Grand potential of free fermions on a three-dimensional net with coordination 3, 4 and 5 at T = 1/2

The infinite net has sites A to E in each cell (r₁,r₂,r₃). The bonds are A–B(−1,0,0), A–C, A–E(0,−1,0), B–B(0,0,1), B–C, B–D, C–E, D–D(0,0,1), D–E and their translates, where a bare letter means cell 0. Spinless fermions hop with the one-particle matrix h, whose elements are −1 on every bond, at zero chemical potential. With Boltzmann's constant 1, bound W = −T ln 2 − Ω, where Ω is the grand potential per site.

Bounds are rounded outwards (lower ones down, upper ones up), and the gaps between them come from the printed numbers.

Over h's eigenvalues ε, Ω = ⟨ε⟩/2 − T⟨ln 2cosh(ε/2T)⟩. So W is the mean of g(x) = (1/2) ln cosh(√x) over the spectrum of x = h². As a sum of T ln(1 + x/ν²) over Matsubara frequencies ν, g has derivatives of alternating sign. The absolute entries of h map the site weights (1, 2, 1, 2, 1) to (4, 8, 4, 7, 4), at most 4 times as much, so x ≤ 16.

Summing the squares in a row of hᵏ gives the diagonal of h²ᵏ.
At A, h²: 3×1² = 3; h⁴: 3² + 8×1² = 17; h⁶: 7² + 2×5² + 5×2² + 14×1² = 133; h⁸: 17² + 13² + 2×12² + 2×10² + 9² + 2×8² + 8×3² + 6×2² + 22×1² = 1273.
At B, h²: 5×1² = 5; h⁴: 5² + 3×2² + 9×1² = 46; h⁶: 11² + 2×10² + 8² + 7² + 4×3² + 2² + 18×1² = 492.
At C, h²: 3×1² = 3; h⁴: 3² + 2² + 6×1² = 19; h⁶: 8² + 6² + 5² + 2×3² + 16×1² = 159; h⁸: 20² + 19² + 2×14² + 10² + 9² + 8² + 7² + 4×4² + 6×2² + 28×1² = 1563.
At D, h²: 4×1² = 4; h⁴: 4² + 3×2² + 6×1² = 34; h⁶: 11² + 2×8² + 7² + 4×3² + 3×2² + 10×1² = 356; h⁸: 34² + 2×27² + 20² + 3×13² + 2×12² + 9² + 4×4² + 4×3² + 8×2² + 16×1² = 4038.
At E, h²: 3×1² = 3; h⁴: 3² + 2² + 5×1² = 18; h⁶: 7² + 6² + 5² + 2×3² + 2² + 12×1² = 144; h⁸: 21² + 18² + 2×12² + 9² + 8² + 7² + 4×4² + 2×3² + 8×2² + 19×1² = 1380.

For k = 0, 1, …, the moments mₖ = ⟨xᵏ⟩ begin 1, 18/5, 134/5, 1284/5, 2774, 159738/5, 1910576/5, 23422998/5. The means of (16 − x)xᵏ begin 62/5, 154/5, 172, 6674/5, 62182/5, 645232/5.

A Gauss, Radau or Lobatto rule replaces the spectrum by a few weighted nodes with the same moments up to order K, fixing none, one or both ends of x's range as nodes. The others are the roots of a polynomial that is orthogonal under the weight which vanishes at those ends. The rule integrates a Hermite interpolant of g, whose remainder has one sign, so rules with a node at 0 give lower bounds and the others upper bounds.
K = 1: Lobatto gives (31/40) g(0) + (9/40) g(16), so W ≥ 0.372.
   Gauss gives g(18/5), so W ≤ 0.614.
K = 2: Radau gives (173/335) g(0) + (162/335) g(67/9), so W ≥ 0.493.
   Radau gives 0.9174 g(77/31) + (173/2095) g(16) ≈ 0.424 + 0.137, so W ≤ 0.561.
K = 3: Lobatto gives 0.4303 g(0) + 0.5295 g(430/77) + 0.04018 g(16) ≈ 0 + 0.444 + 0.066, so W ≥ 0.510.
   Gauss, from the roots of 173x² − 2004x + 2578, gives 0.7538 g(1.474) + 0.2462 g(10.11) ≈ 0.2282 + 0.3063, so W ≤ 0.535.
K = 4: Radau, from the roots of 1289x² − 19401x + 52481, gives 0.3274 g(0) + 0.51946 g(3.5356) + 0.1531 g(11.52) ≈ 0 + 0.3143 + 0.2068, so W ≥ 0.5211.
   Radau, from the roots of 7401x² − 70337x + 72049, gives 0.682531 g(1.16785) + 0.29705 g(8.3359) + 0.02042 g(16) ≈ 0.16945 + 0.32633 + 0.03377, so W ≤ 0.5296.
K = 5: Lobatto, from the roots of 72049x² − 959097x + 2233561, gives 0.29517 g(0) + 0.50971 g(3.0090) + 0.18528 g(10.303) + 0.0098359 g(16) ≈ 0 + 0.2732 + 0.2333 + 0.0163, so W ≥ 0.5228.
   Gauss, from the roots of 85913x³ − 1574673x² + 6759665x − 4196016, gives 0.5483 g(0.7447) + 0.3398 g(5.370) + 0.1119 g(12.21) ≈ 0.0915 + 0.2776 + 0.1568, so W ≤ 0.5259.
K = 6: Radau, from the roots of 349668x³ − 7630583x² + 45898935x − 66815771, gives 0.2437222 g(0) + 0.4532145 g(2.14612) + 0.2151447 g(7.05390) + 0.08791860 g(12.6223) ≈ 0 + 0.1867 + 0.2117 + 0.1257, so W ≥ 0.5241.
   Radau, from the roots of 13185496x³ − 220630431x² + 837457735x − 439134207, gives 0.5029 g(0.6227) + 0.35797 g(4.6783) + 0.134503 g(11.4318) + 0.004659 g(16) ≈ 0.07130 + 0.26542 + 0.18085 + 0.00770, so W ≤ 0.5253.

Gaps are relative to the last row's midpoint, W ≈ 0.525, and some odd K are skipped.
K | W ≥ | W ≤ | gap/W
6 | 0.5241 | 0.5253 | 0.23%
7 | 0.52438 | 0.52486 | 0.091%
8 | 0.52457 | 0.52477 | 0.038%
10 | 0.524645 | 0.524678 | 0.0063%
12 | 0.5246565 | 0.5246621 | 0.0011%
14 | 0.52465845 | 0.52465943 | 0.00019%
These rules and 14 exact moments took 0.6 s. The high-temperature series begins 9/10 − 67/60 + 214/75 − 23579/2520 ≈ −6.720, with growing terms. At K = 8, knowing only x ≤ 32 gives W ≤ 0.52482, and having no ceiling W ≤ 0.52486, which multiply the gap by 1.3 and 1.5.

Now reverse the hopping's sign on the B–B(0,0,1) and B–C bonds.
At A, h²: 3×1² = 3; h⁴: 3² + 8×1² = 17; h⁶: 7² + 2×5² + 14×1² = 113.
At B, h²: 5×1² = 5; h⁴: 5² + 9×1² = 34; h⁶: 2×8² + 7² + 6² + 5² + 22×1² = 260.
At C, h²: 3×1² = 3; h⁴: 3² + 6×1² = 15; h⁶: 6² + 5² + 4² + 18×1² = 95.
At D, h²: 4×1² = 4; h⁴: 4² + 6×1² = 22; h⁶: 2×6² + 2×5² + 14×1² = 136.
At E, h²: 3×1² = 3; h⁴: 3² + 5×1² = 14; h⁶: 2×5² + 4² + 14×1² = 80.
The moments become 1, 18/5, 102/5, 684/5, 5038/5, 39418/5, …, first differing at m₂. With the same K for both models, it takes K = 3 to prove that this lowers Ω, by W ≥ 0.546 against the old bound, W ≤ 0.535.